Euler–Rayleigh sums for a confined well in three dimensions

(a) A particle in three dimensions is kept in r < 1, with ψ = 0 at r = 1. It has H = p² − λv, with ħ = 1 and v = r². Enclose the coupling λ₁ above which it has a negative level with angular momentum ℓ = 1. Also bound the next such coupling λ₂ with the same symmetry.
(b) As in (a), with ℓ = 3.

Bounds are rounded outwards (lower ones down, upper ones up). Gaps and percentages come from the rounded numbers as printed.

(a) Writing ψ = rYf(r), with Y a spherical harmonic, makes f a radial function in 5 dimensions, with ∇²f = f″ + 4f′/r and weight r⁴. The wall sets f(1) = 0. The regular solution of −∇²f = λvf is Σ(−λ)ᵏfₖ, with f₀ = 1, and each rⁿ in vfₖ puts rⁿ⁺²/((n + 2)(n + 5)) into fₖ₊₁. With cₖ = fₖ(1), Σ(−λ)ᵏcₖ is entire of order ½ and equals Π(1 − λ/λⱼ). Newton's identities give sₖ = Σλⱼ⁻ᵏ, and sₖ^(−1/k) < λ₁ < sₖ₋₁/sₖ.

Order 1:
  f₁ = r⁴/28
  c₁ = 1/28
  s₁ = c₁ = 1/28
so λ₁ ≥ 28.

Order 2:
  f₂ = r⁸/2464
  c₂ = 1/2464
  s₂ = c₁s₁ − 2c₂ = 1/784 − 1/1232 = 1/2156
so λ₁ ≥ 46.4 and λ₁ ≤ 77.

Order 3:
  f₃ = r¹²/443520
  c₃ = 1/443520
  s₃ = c₁s₂ − c₂s₁ + 3c₃ = 1/60368 − 1/68992 + 1/147840 = 1/113190
so λ₁ ≥ 48.37 and λ₁ ≤ 52.5.

Order 4:
  f₄ = r¹⁶/134830080
  c₄ = 1/134830080
  s₄ = c₁s₃ − c₂s₂ + c₃s₁ − 4c₄ = 1/3169320 − 1/5312384 + 1/12418560 − 1/33707520 = 59/331193940
so λ₁ ≥ 48.675 and λ₁ ≤ 49.594.

So 48.675 ≤ λ₁ ≤ 49.594, a gap of 1.9% of λ₁ itself. Numerically (uncertified) λ₁ ≈ 48.7486. On the same scale the lower bounds 28.000, 46.400, 48.370 and 48.675 miss it by 43%, 4.8%, 0.78% and 0.15%, and the upper bounds 77.000, 52.500 and 49.594 by 58%, 7.7% and 1.7%.

Removing the first term from s₂, which works best, gives λ₂ ≥ (1/2156 − 1/49.594²)^(−1/2) ≥ 132.1, against about 177.0 (uncertified).

(b) Writing ψ = r³Yf(r), with Y a spherical harmonic, makes f a radial function in 9 dimensions, with ∇²f = f″ + 8f′/r and weight r⁸. The regular solution of −∇²f = λvf is Σ(−λ)ᵏfₖ, with f₀ = 1, and each rⁿ in vfₖ puts rⁿ⁺²/((n + 2)(n + 9)) into fₖ₊₁.

Order 1:
  f₁ = r⁴/44
  c₁ = 1/44
  s₁ = c₁ = 1/44
so λ₁ ≥ 44.

Order 2:
  f₂ = r⁸/5280
  c₂ = 1/5280
  s₂ = c₁s₁ − 2c₂ = 1/1936 − 1/2640 = 1/7260
so λ₁ ≥ 85.2 and λ₁ ≤ 165.

Order 3:
  f₃ = r¹²/1203840
  c₃ = 1/1203840
  s₃ = c₁s₂ − c₂s₁ + 3c₃ = 1/319440 − 1/232320 + 1/401280 = 1/758670
so λ₁ ≥ 91.2 and λ₁ ≤ 104.5.

Order 4:
  f₄ = r¹⁶/443013120
  c₄ = 1/443013120
  s₄ = c₁s₃ − c₂s₂ + c₃s₁ − 4c₄ = 1/33381480 − 1/38332800 + 1/52968960 − 1/110753280 = 79/5758305300
so λ₁ ≥ 92.39 and λ₁ ≤ 96.08.

So 92.39 ≤ λ₁ ≤ 96.08, a gap of 4.0% of λ₁ itself. Numerically (uncertified) λ₁ ≈ 92.798. On the same scale the lower bounds 44.00, 85.20, 91.20 and 92.39 miss it by 53%, 8.2%, 1.7% and 0.44%, and the upper bounds 165.00, 104.50 and 96.08 by 78%, 13% and 3.5%.

Removing the first term from s₂, which works best, gives λ₂ ≥ (1/7260 − 1/96.08²)^(−1/2) ≥ 184.3, against about 260.7 (uncertified).